The Neumann gap of a polyomino of 20 squares

· · · A · ·
· · · B C ·
D E F G · ·
H I J K · ·
L M N O P Q
R S T · · ·

With ∂ψ/∂n = 0 on the boundary of these 20 unit squares, the continuum −∇² has λ₁ = 0. Bound λ₂. Refine the bounds with high-order elements.

Bounds are rounded outwards (lower ones down, upper ones up). Widths come from the printed bounds.

Let m be the mean of ψ on a square. Over adjacent pairs, Σ(m − m′)² ≤ ∫|∇ψ|², and the variance within the squares is at most ∫|∇ψ|²/π². Adding the variances between and within them gives 1/λ₂ ≤ 1/a + 1/π², where a is the gap of the squares' graph Laplacian.

Dropping DH, EI, GK, LM, MN, NO, RS and ST leaves a tree. Join every pair of squares by its path. By Cauchy–Schwarz, 20/a is at most the largest total length of the paths through one link.

link | smaller side | sizes | each side's summed distances to it | total length
FJ | ABCDEFG | 7, 13 | 12, 28 | 7×13 + 13×12 + 7×28 = 443
IJ | HILMRS | 6, 14 | 9, 32 | 6×14 + 14×9 + 6×32 = 402
FG | ABCG | 4, 16 | 5, 44 | 4×16 + 16×5 + 4×44 = 320
JK | KOPQ | 4, 16 | 6, 37 | 4×16 + 16×6 + 4×37 = 308
BG | ABC | 3, 17 | 2, 60 | 3×17 + 17×2 + 3×60 = 265
KO | OPQ | 3, 17 | 3, 53 | 3×17 + 17×3 + 3×53 = 261
HI | HLR | 3, 17 | 3, 49 | 3×17 + 17×3 + 3×49 = 249
OP | PQ | 2, 18 | 1, 70 | 2×18 + 18×1 + 2×70 = 194
HL | LR | 2, 18 | 1, 66 | 2×18 + 18×1 + 2×66 = 186
IM | MS | 2, 18 | 1, 52 | 2×18 + 18×1 + 2×52 = 158
EF | DE | 2, 18 | 1, 50 | 2×18 + 18×1 + 2×50 = 154
JN | NT | 2, 18 | 1, 44 | 2×18 + 18×1 + 2×44 = 142
PQ | Q | 1, 19 | 0, 88 | 19 + 88 = 107
LR | R | 1, 19 | 0, 84 | 19 + 84 = 103
AB | A | 1, 19 | 0, 78 | 19 + 78 = 97
BC | C | 1, 19 | 0, 78 | 19 + 78 = 97
MS | S | 1, 19 | 0, 70 | 19 + 70 = 89
DE | D | 1, 19 | 0, 68 | 19 + 68 = 87
NT | T | 1, 19 | 0, 62 | 19 + 62 = 81

So a ≥ 20/443 and λ₂ ≥ 0.0449. The full Laplacian has the diagonal (1, 3, 1, 2, 3, 3, 3, 3, 4, 4, 3, 3, 4, 4, 3, 2, 1, 2, 3, 2). With 0.179 taken off it, the pivots are 0.821, 1.60, 0.197, 1.82, 2.27, 2.38, −0.197, 2.17, 2.82, 4.10, 6.76, 2.21, 2.71, 3.10, 2.41, 1.41, 0.109, 1.23, 1.14, 0.011. Only G's is negative, so a > 0.179 and λ₂ ≥ 0.175. From above, try a bilinear ψ with these corner values:

 ·  ·  · 22 22  ·  ·
 ·  ·  · 20 19 19  ·
−4 −3  0  9 15 20  ·
−5 −4 −1  3  4  ·  ·
−6 −6 −4 −2 −2 −5 −6
−8 −7 −6 −5 −4 −5 −6
−8 −8 −7 −7  ·  ·  ·

Summed from A to T, ∫|∇ψ|² = (40 + 424 + 76 + 12 + 60 + 352 + 532 + 16 + 76 + 154 + 184 + 16 + 28 + 52 + 40 + 34 + 6 + 4 + 12 + 16)/6 = 1067/3, ∫ψ² = (15520 + 9130 + 12022 + 582 + 174 + 442 + 2422 + 1000 + 544 + 112 + 112 + 1648 + 1204 + 676 + 400 + 592 + 1092 + 2164 + 1770 + 1414)/36 = 13255/9 and ∫ψ = −1/2. Without its mean, ψ gives λ₂ ≤ 0.242. On triangles of diameter h, Crouzeix–Raviart elements with Liu's correction, and conforming linear ones, give these lower and upper bounds:

h | edges | lower | upper | width/upper | time
1 | 133 | 0.194 | 0.244 | 20% | 10 ms
1/2 | 506 | 0.208 | 0.229 | 9.2% | 20 ms
1/4 | 1972 | 0.2143 | 0.2220 | 3.5% | 60 ms
1/8 | 7784 | 0.2166 | 0.2196 | 1.4% | 0.3 s (also bounding λ₃ to λ₆)

The finest mesh also proves λ₃ ≥ ρ = 0.295. For a normalized trial state u of energy Λ < ρ and a field σ with div σ = −Λu and σ·n = 0 on the walls, let η² = ∫|σ − ∇u|². Lehmann–Goerisch gives 1/λ₂ ≤ 1/Λ + ρη²/(Λ²(ρ − Λ)).

degree | triangles | η² | lower | upper Λ | width/upper | time
2 | 80 | 0.0058 | 0.200 | 0.2222 | 10% | 20 ms
3 | 200, graded | 7.4×10⁻⁵ | 0.21785 | 0.21814 | 0.13% | 30 ms
4 | 320, graded | 2.1×10⁻⁶ | 0.2180785 | 0.21808664 | 0.0037% | 60 ms